Which operators carry a lower bound: one C–C π bond and one C–O π bond of acrylamide

Acrylamide (C₃H₅NO, SMILES C=CC(N)=O, with its heavy atoms numbered from the left). Bond lengths in Å: C1–C2 1.32; C3–O 1.21. We keep 4 electrons in 4 delocalized RHF/6-31G* orbitals, named by their main parts, and freeze the other 34. Filled in the mean field: 1 = p(C2) + p(C3) + p(O), 2 = p(C1) + p(C2) − p(O). Empty: 3 = p(C1) − p(C2) − p(C3) + p(O), 4 = p(C1) − p(C2) + p(C3) − p(O).

Let a_p and b_p remove an up and a down electron from orbital p, and E_pq = a_p†a_q + b_p†b_q. Then H = Σ h_pq E_pq + ½ Σ (pq|rs) (E_pq E_rs − δ_qr E_ps) is defined by these rounded integrals, with h_pq = h_qp and (pq|rs) = (qp|rs) = (rs|pq). Any others are set to zero. That can drop small repulsion integrals. With that and the rounding, this H is only a model of the active space. Energies are in millihartree.
h11 = −1541, h22 = −1300, h33 = −1043, h44 = −952, h12 = 68, h13 = −12, h14 = 41, h23 = 78, h24 = −6, h34 = 56
(11|11) = 508, (11|22) = 303, (11|33) = 321, (11|44) = 385, (22|22) = 397, (22|33) = 363, (22|44) = 341, (33|33) = 375, (33|44) = 364, (44|44) = 420
(12|12) = 88, (13|13) = 60, (14|14) = 69, (23|23) = 84, (24|24) = 61, (34|34) = 126
(11|12) = −111, (11|13) = 37, (11|14) = −40, (11|23) = −62, (11|24) = 27, (11|34) = −101, (22|12) = 43, (22|13) = 2, (22|14) = −19, (22|23) = 7, (22|24) = −20, (22|34) = 71, (33|12) = 24, (33|13) = −7, (33|14) = 11, (33|23) = 19, (33|24) = −2, (33|34) = 31, (44|12) = −10, (44|13) = −34, (44|14) = 21, (44|23) = −36, (44|24) = −29, (44|34) = −38
(12|13) = −38, (12|14) = 28, (12|23) = 29, (12|24) = −36, (12|34) = 80, (13|14) = −46, (13|23) = 15, (13|24) = 46, (13|34) = 4, (14|23) = 30, (14|24) = −8, (14|34) = −16, (23|24) = 42, (23|34) = 41, (24|34) = −17

E₀ is the lowest energy of this finite-basis H for 4 electrons with total spin 0. ⟨H⟩ is linear in the moments γ_pq = ⟨E_pq⟩ and Γ(pq|rs) = ⟨E_pq E_rs⟩ − δ_qr γ_ps, the spin-free one- and two-electron reduced density matrices (RDMs). As H is real, we can take the state to be real, with γ_pq = γ_qp and Γ(pq|rs) = Γ(rs|pq) = Γ(qp|sr). Minimizing ⟨H⟩ over all values of the moments that meet a chosen set of necessary conditions is a semidefinite program, and gives a lower bound (the variational 2-RDM method, or bootstrap).

Our operators are the excitations E_pq, the triplet excitations M_pq = √6 b_p†a_q, the singlet pairs S_pq = b_q a_p + b_p a_q, the triplet pairs T_pq = √6 a_q a_p, the hole pairs S† and T†, and c_p = √2 a_p and c†. The square roots only clear fractions. Averaging a state over all directions of its spin leaves γ and Γ unchanged, so we always do so, for trial states too. Then γ and Γ determine the averages of our operators' products, through ⟨a_p†a_q⟩ = γ_pq/2, ⟨a_p†b_r†b_s a_q⟩ = [2Γ(pq|rs) + Γ(ps|rq)]/6 and ⟨a_p†a_r†a_s a_q⟩ = [Γ(pq|rs) − Γ(ps|rq)]/6, and the same with a and b exchanged.

The N-representability conditions that we impose are:
- Sum rules, two for the number of electrons and one for the total spin: Σ γ_pp = 4, Σ_r Γ(pq|rr) = 3γ_pq and Σ_r Γ(pr|rq) = 0.
- The square O†O has ⟨O†O⟩ ≥ 0 for every real combination O of the operators in a chosen basis, so that their moment matrix ⟨A†B⟩ is positive semidefinite. It has a block for each type of operator, and the constant 1 counts as type E. Complete blocks give the P (S, T), Q (S†, T†) and G (E, M) conditions.

For a cubic operator O, the three-body terms cancel in the anticommutator {O†, O} = O†O + OO†, which we take as its square. So ⟨{O†, O}⟩ ≥ 0 is one more condition on the same moments (Erdahl). Cubic operators in the basis get blocks of their own, with entries ⟨{A†, B}⟩. The blocks Ec and Ma hold the products E_pq c_r (spin 1/2) and M_pq a_r (spin 3/2), and if complete they give the T2 condition. Sc and Ta hold S_pq c_r (spin 1/2) and T_pq a_r (spin 3/2), and give T1. Not all are independent, as S_pq c_r + S_qr c_p + S_rp c_q = 0.

This H is small enough to diagonalize, so we do that first. To make a trial state, we take the main kets of the exact lowest state, and optimize and round their amplitudes. This trial state, which we don't normalize, gives an upper bound. In its kets, pq creates the singlet pair a_p†b_q† + a_q†b_p†, and pp creates a_p†b_p†.
ψ = 1000|11 22⟩ − 145|11 33⟩ − 66|11 34⟩ − 66|22 33⟩ − 63|22 44⟩ − 60|11 44⟩ + 56|12 34⟩ + 48|22 34⟩ + 32|11 23⟩ + 24|33 44⟩ + 20|14 22⟩ + 18|12 33⟩ − 16|13 22⟩ + 16|14 23⟩ − 11|11 24⟩ − 8|23 44⟩ − 5|14 33⟩ − 4|12 44⟩ + 3|24 33⟩
Its energy is U ≈ −3783.831, and its correlation energy, counted from its first ket, is 43. The orbitals hold 1.96, 1.92, 0.07 and 0.04 electrons, each rounded separately. By the gap we mean U minus the lower bound, and by a gain or loss a rise or fall of the lower bound. We also use E₀ to judge our progress and decide when to stop.

With every linear and quadratic operator in the basis the gap is 0.807, and we keep those throughout. We start with all 116 cubic operators as well. The bound is then −3783.835, and the gap is 0.004. The question is which of our operators the bound needs, if we let the gap grow to a limit of about 0.59. Choices are made before rounding, and ties or very near ties are broken arbitrarily. Gains, losses and computed bounds follow from the rounded gaps, so a very small gain or loss shows as zero. Moments, matrix entries, weights and other diagnostics are each rounded from unrounded values, so they can disagree in the last digits, or show as zero when small. Numbers are computed in floating point unless they are called proved. Proved bounds are rounded outwards, and the windows between them come from the printed numbers, as do percentages. By the minimizer we mean the optimal moments, taken near their analytic centre if they aren't unique.

block | operators | gap without it | gap with no other cubic block
Ec | 64 | 0.027 | 0.004
Ma | 24 | 0.004 | 0.027
Sc | 24 | 0.004 | 0.027
Ta | 4 | 0.004 | 0.807

To make the search smaller, we first try removing each whole block, largest first, and do so unless the total loss would be too great. That removes blocks Ec, Sc and Ta, which leaves a gap of 0.027. We then try removing each operator in turn, and drop M11a2, M11a3, M11a4, M21a2, M33a4 and M43a4, which add little. That leaves a gap of 0.028. From here we remove one operator at a time. Removing an operator is like adding an infinite ε to its diagonal entry in the moment matrix. As ε grows, the bound falls at the rate Z, the operator's diagonal entry in the certificate's Gram matrix. But Z shrinks as other operators take over, at first over the range r = −Z/(dZ/dε). So Zr is a rough guide to the loss. It is usually too low, and far too low if the others can't take over fully. One extra solve gives Z and r for every operator, from the interior-point solver's Hessian on the central path at a barrier weight of gap/200. The first time, we try every removal by solving again. After that we try the four with the least Zr, five at random, and those that lost least when last tried. We take the one that loses least, and the tables show it with a random sample of the others that we tried.

With 18 operators left, the gap is 0.028. We try 18 removals, and show 7.
operator | Z | r | Zr | loss
M13a4 | 0.17 | 0.060 | 0.010 | 0.009
M21a3 | 7.6 | 0.000075 | 0.001 | 0.001
M22a4 | 14 | 0.000023 | <0.001 | 0.002
M31a2 | 0.13 | 0.037 | 0.005 | 0.016
M31a4 | 32 | 0.000072 | 0.002 | 0.004
M41a3 | 21 | 0.00020 | 0.004 | 0.005
M42a3 | 21 | 0.000063 | 0.001 | 0.006
We remove M21a3. That makes M12a3 matter more: its loss rises from 0.002 to 0.004.

With 17 operators left, the gap is 0.029. We try 10 removals, and show 8.
operator | Z | r | Zr | loss
M12a3 | 30 | 0.00010 | 0.003 | 0.004
M12a4 | 14 | 0.00014 | 0.002 | 0.010
M21a4 | 11 | 0.00027 | 0.003 | 0.024
M23a4 | 0.14 | 0.078 | 0.011 | 0.020
M31a4 | 17 | 0.000079 | 0.001 | 0.004
M41a3 | 18 | 0.00019 | 0.003 | 0.006
M41a4 | 46 | 0.000057 | 0.003 | 0.007
M42a3 | 28 | 0.00014 | 0.004 | 0.011
We remove M12a3. That makes M41a4 matter more: its loss rises from 0.007 to 0.032.

With 16 operators left, the gap is 0.033. We try 13 removals, and show 5.
operator | Z | r | Zr | loss
M21a4 | 5.2 | 0.0012 | 0.006 | 0.026
M22a4 | 2.4 | 0.00018 | <0.001 | 0.006
M31a2 | 0.093 | 1.1 | 0.10 | 0.065
M41a4 | 88 | 0.00033 | 0.029 | 0.032
M42a3 | 44 | 0.00022 | 0.010 | 0.026
We remove M22a4.

With 15 operators left, the gap is 0.039. We try 10 removals, and show 5.
operator | Z | r | Zr | loss
M31a3 | 94 | 0.0029 | 0.27 | 0.105
M31a4 | 28 | 0.00014 | 0.004 | 0.010
M41a2 | 0.084 | 1.0 | 0.084 | 0.026
M41a3 | 22 | 0.0016 | 0.035 | 0.026
M42a3 | 49 | 0.00030 | 0.015 | 0.028
We remove M31a4.

With 14 operators left, the gap is 0.049. We try 8 removals, and show 5.
operator | Z | r | Zr | loss
M13a4 | 0.063 | 0.61 | 0.038 | 0.043
M21a4 | 7.0 | 0.0066 | 0.046 | 0.118
M41a3 | 16 | 0.0019 | 0.030 | 0.055
M41a4 | 84 | 0.0015 | 0.13 | 0.096
M42a3 | 68 | 0.0077 | 0.52 | 0.139
We remove M13a4. That makes M32a4 matter more: its loss rises from 0.088 to 0.171.

With 13 operators left, the gap is 0.092. We try 10 removals, and show 8.
operator | Z | r | Zr | loss
M21a4 | 5.1 | 0.0081 | 0.041 | 0.106
M22a3 | 29 | 0.0017 | 0.049 | 0.125
M31a2 | 0.10 | 1.0 | 0.10 | 0.096
M31a3 | 107 | 0.022 | 2.4 | 0.208
M32a4 | 54 | 0.012 | 0.65 | 0.171
M41a2 | 0.043 | 1.1 | 0.047 | 0.058
M41a3 | 1.0 | 0.011 | 0.011 | 0.023
M41a4 | 88 | 0.0033 | 0.29 | 0.152
We remove M41a3.
The new minimizer has Γ(44|44) = 0.0161 (0.0157 in ψ) and Γ(34|44) = 0.00133 (0.00109 in ψ; coefficient −76 in ⟨H⟩, counting every term with this moment). For A = M42a4, B = M42a3, C = M41a3 and D = M23a4,
⟨{A†, A}⟩ = 3γ44 − Γ(22|44) − 2Γ(24|42) − 3Γ(44|44) = 0.05661
⟨{A†, B}⟩ = Γ(22|34) − Γ(23|42) − 3Γ(34|44) = −0.03757, ⟨{B†, B}⟩ = 3γ44 + Γ(22|33) − 2Γ(22|44) − Γ(23|32) − Γ(24|42) − 2Γ(33|44) − Γ(34|43) = 0.04993
⟨{A†, C}⟩ = Γ(12|34) − Γ(14|32) = −0.04331, ⟨{B†, C}⟩ = Γ(12|33) − 2Γ(12|44) − Γ(13|32) − Γ(14|42) = −0.02499, ⟨{C†, C}⟩ = 3γ44 + Γ(11|33) − 2Γ(11|44) − Γ(13|31) − Γ(14|41) − 2Γ(33|44) − Γ(34|43) = 0.1482
⟨{A†, D}⟩ = −3Γ(23|24) = 0.376, ⟨{B†, D}⟩ = 3Γ(24|24) = −0.358, ⟨{C†, D}⟩ = 3Γ(14|24) = 0.024, ⟨{D†, D}⟩ = 3γ22 − 2Γ(22|33) − 2Γ(22|44) − Γ(23|32) − Γ(24|42) + Γ(33|44) − Γ(34|43) = 5.66
So O = A + 0.9B + 0.44C − 0.01D has ⟨{O†, O}⟩ = −0.00051, against 0.0023 in ψ.

With 12 operators left, the gap is 0.115. We try 8 removals, and show 7.
operator | Z | r | Zr | loss
M21a4 | 5.0 | 0.0083 | 0.042 | 0.106
M22a3 | 33 | 0.0018 | 0.059 | 0.137
M31a2 | 0.093 | 1.0 | 0.093 | 0.092
M32a3 | 50 | 0.0024 | 0.12 | 0.104
M32a4 | 49 | 0.011 | 0.54 | 0.154
M41a2 | 0.047 | 1.2 | 0.056 | 0.053
M42a4 | 107 | 0.0038 | 0.41 | 0.259
We remove M41a2.

With 11 operators left, the gap is 0.168. We try 8 removals, and show 6.
operator | Z | r | Zr | loss
M12a4 | 1.1 | 0.032 | 0.035 | 0.074
M22a3 | 16 | 0.0023 | 0.037 | 0.111
M31a2 | 0.022 | 1.3 | 0.029 | 0.065
M32a3 | 35 | 0.0038 | 0.13 | 0.158
M32a4 | 34 | 0.0072 | 0.24 | 0.139
M41a4 | 65 | 0.0033 | 0.21 | 0.161
We remove M31a2.
The new minimizer has Γ(33|33) = 0.0518 (0.0503 in ψ) and Γ(13|31) = −0.0478 (−0.0496 in ψ; coefficient 60 in ⟨H⟩). For A = M31a3, B = M41a4, C = M32a3 and D = M31a2,
⟨{A†, A}⟩ = 3γ33 − Γ(11|33) − 2Γ(13|31) − 3Γ(33|33) = 0.0569
⟨{A†, B}⟩ = −Γ(33|44) − 2Γ(34|43) = −0.05909, ⟨{B†, B}⟩ = 3γ44 − Γ(11|44) − 2Γ(14|41) − 3Γ(44|44) = 0.0709
⟨{A†, C}⟩ = −Γ(12|33) − 2Γ(13|32) = −0.0088, ⟨{B†, C}⟩ = 0, ⟨{C†, C}⟩ = 3γ33 − Γ(22|33) − 2Γ(23|32) − 3Γ(33|33) = 0.072
⟨{A†, D}⟩ = Γ(11|23) − Γ(12|31) − 3Γ(23|33) = 0.201, ⟨{B†, D}⟩ = −Γ(23|44) − 2Γ(24|43) = 0.003, ⟨{C†, D}⟩ = Γ(12|23) − Γ(13|22) + 3Γ(13|33) = 0.079, ⟨{D†, D}⟩ = 3γ33 + Γ(11|22) − 2Γ(11|33) − Γ(12|21) − Γ(13|31) − 2Γ(22|33) − Γ(23|32) = 5.67
So O = A + 0.8B + 0.2C − 0.04D has ⟨{O†, O}⟩ = −0.0014, against 0.0015 in ψ.

Next we remove M22a3, which leaves a gap of 0.303.

With 9 operators left, the gap is 0.303. We try 7 removals, and show 5.
operator | Z | r | Zr | loss
M12a4 | 0.24 | 0.091 | 0.022 | 0.041
M23a4 | 0.11 | 0.44 | 0.048 | 0.055
M32a3 | 20 | 0.0046 | 0.092 | 0.109
M32a4 | 21 | 0.0066 | 0.14 | 0.099
M42a4 | 55 | 0.0074 | 0.41 | 0.297
We remove M12a4.

With 8 operators left, the gap is 0.344. We try 8 removals, and show 7.
operator | Z | r | Zr | loss
M21a4 | 1.9 | 0.064 | 0.12 | 0.180
M23a4 | 0.10 | 0.44 | 0.044 | 0.048
M31a3 | 45 | 0.011 | 0.50 | 0.281
M32a3 | 19 | 0.0046 | 0.087 | 0.091
M41a4 | 37 | 0.0049 | 0.18 | 0.149
M42a3 | 33 | 0.0053 | 0.17 | 0.071
M42a4 | 59 | 0.0090 | 0.53 | 0.269
We remove M23a4.
The new minimizer has Γ(33|44) = 0.0277 (0.0245 in ψ) and Γ(33|33) = 0.0517 (0.0503 in ψ). For A = M32a4, B = M32a3, C = M31a3 and D = M23a4,
⟨{A†, A}⟩ = 3γ33 − 2Γ(22|33) + Γ(22|44) − Γ(23|32) − Γ(24|42) − 2Γ(33|44) − Γ(34|43) = 0.1434
⟨{A†, B}⟩ = Γ(22|34) − Γ(23|42) − 3Γ(33|34) = −0.0752, ⟨{B†, B}⟩ = 3γ33 − Γ(22|33) − 2Γ(23|32) − 3Γ(33|33) = 0.0716
⟨{A†, C}⟩ = Γ(12|34) − Γ(14|32) = −0.0424, ⟨{B†, C}⟩ = −Γ(12|33) − 2Γ(13|32) = −0.0114, ⟨{C†, C}⟩ = 3γ33 − Γ(11|33) − 2Γ(13|31) − 3Γ(33|33) = 0.0554
⟨{A†, D}⟩ = −3Γ(23|23) = 0.840, ⟨{B†, D}⟩ = 3Γ(23|24) = −0.358, ⟨{C†, D}⟩ = Γ(13|24) + 2Γ(14|23) = −0.218, ⟨{D†, D}⟩ = 3γ22 − 2Γ(22|33) − 2Γ(22|44) − Γ(23|32) − Γ(24|42) + Γ(33|44) − Γ(34|43) = 5.67
So O = A + 0.7B + 0.6C − 0.08D has ⟨{O†, O}⟩ = −0.0044, against 0.0013 in ψ.

Next we remove M42a3, which leaves a gap of 0.440.

With 6 operators left, the gap is 0.440. We try 6 removals.
operator | Z | r | Zr | loss
M21a4 | 1.8 | 0.065 | 0.12 | 0.187
M31a3 | 40 | 0.0091 | 0.36 | 0.274
M32a3 | 13 | 0.011 | 0.14 | 0.153
M32a4 | 1.8 | 0.014 | 0.025 | 0.042
M41a4 | 30 | 0.011 | 0.33 | 0.332
M42a4 | 53 | 0.016 | 0.85 | 0.326
We remove M32a4. That makes M32a3 matter more: its loss rises from 0.153 to 0.259.

Every removal that we try now would take the gap past our limit, so we stop. A check of all the removals shows that the cheapest, of M21a4, would raise it to 0.635. We end with these 5 cubic operators, for which the bound is −3784.313 and the gap is 0.482:
Block Ma: M21a4, M31a3, M32a3, M41a4, M42a4

Losses don't add. Two operators that can stand in for each other lose more together than the sum, and two that need each other lose less. We try all 10 pairs that share an orbital or a block. These are the three that lose most relative to the sum, the two that lose least, and two more at random:
A | B | without A | without B | without both
M21a4 | M32a3 | 0.153 | 0.259 | 0.300
M21a4 | M41a4 | 0.153 | 0.321 | 0.322
M21a4 | M42a4 | 0.153 | 0.321 | 0.325
M31a3 | M32a3 | 0.253 | 0.259 | 0.325
M31a3 | M41a4 | 0.253 | 0.321 | 0.325
M32a3 | M42a4 | 0.259 | 0.321 | 0.325
M41a4 | M42a4 | 0.321 | 0.321 | 0.325

For comparison, a greedy search upwards from no cubic operators picks these, with the gap after each: S14c3, S24c3 and S44c2 → 0.507; S22c3 → 0.464; S11c2 → 0.418.

The dual solution is a certificate: it writes ⟨H⟩ as the bound plus nonnegative terms, such as weighted squares. A term's slack is its value in ψ, so the slacks add up to the gap and show where the bound, or ψ, falls short. In a tight certificate, an operator's square can therefore have a large weight only if the operator nearly annihilates ψ. A certificate's split into squares isn't unique, so squares that we quote in different places can come from different splits.

The sum-of-squares certificate for the conditions that we chose, rounded to rational numbers and verified in exact arithmetic, proves E₀ ≥ −3784.313. These are some of its main squares:
weight | operator | slack
82 | E34 + 0.83 E22 + 0.7 E23 − 1 + … | 0.075
57 | E24 + 0.78 E13 − 0.76 E14 − 0.56 + … | 0.041
54 | S12† + 0.58 S22† − 0.42 S13† + 0.29 S14† + … | 0.027
40 | M14 − 0.62 M13 + 0.35 M23 + 0.3 M34 + … | 0.046
39 | S44 + 0.57 S33 − 0.51 S24 − 0.26 S13 + … | 0.028
46 | M42a4 − 0.88 M41a4 − 0.82 M31a3 + 0.64 M32a3 + … | 0.080
Since M14 puts an electron into the nearly full orbital 1, it nearly annihilates ψ, and its square averages to only 0.057 there.
Since S44 takes an electron from the nearly empty orbital 4, it nearly annihilates ψ, and its square averages to only 0.031 there.

With the trial state, we have proved −3784.313 ≤ E₀ ≤ −3783.830, a window of 0.483, or 1.1% of ψ's correlation energy. Our earlier diagonalization gave E₀ ≈ −3783.835, so the lower bound is off by 0.478 and the upper by 0.005.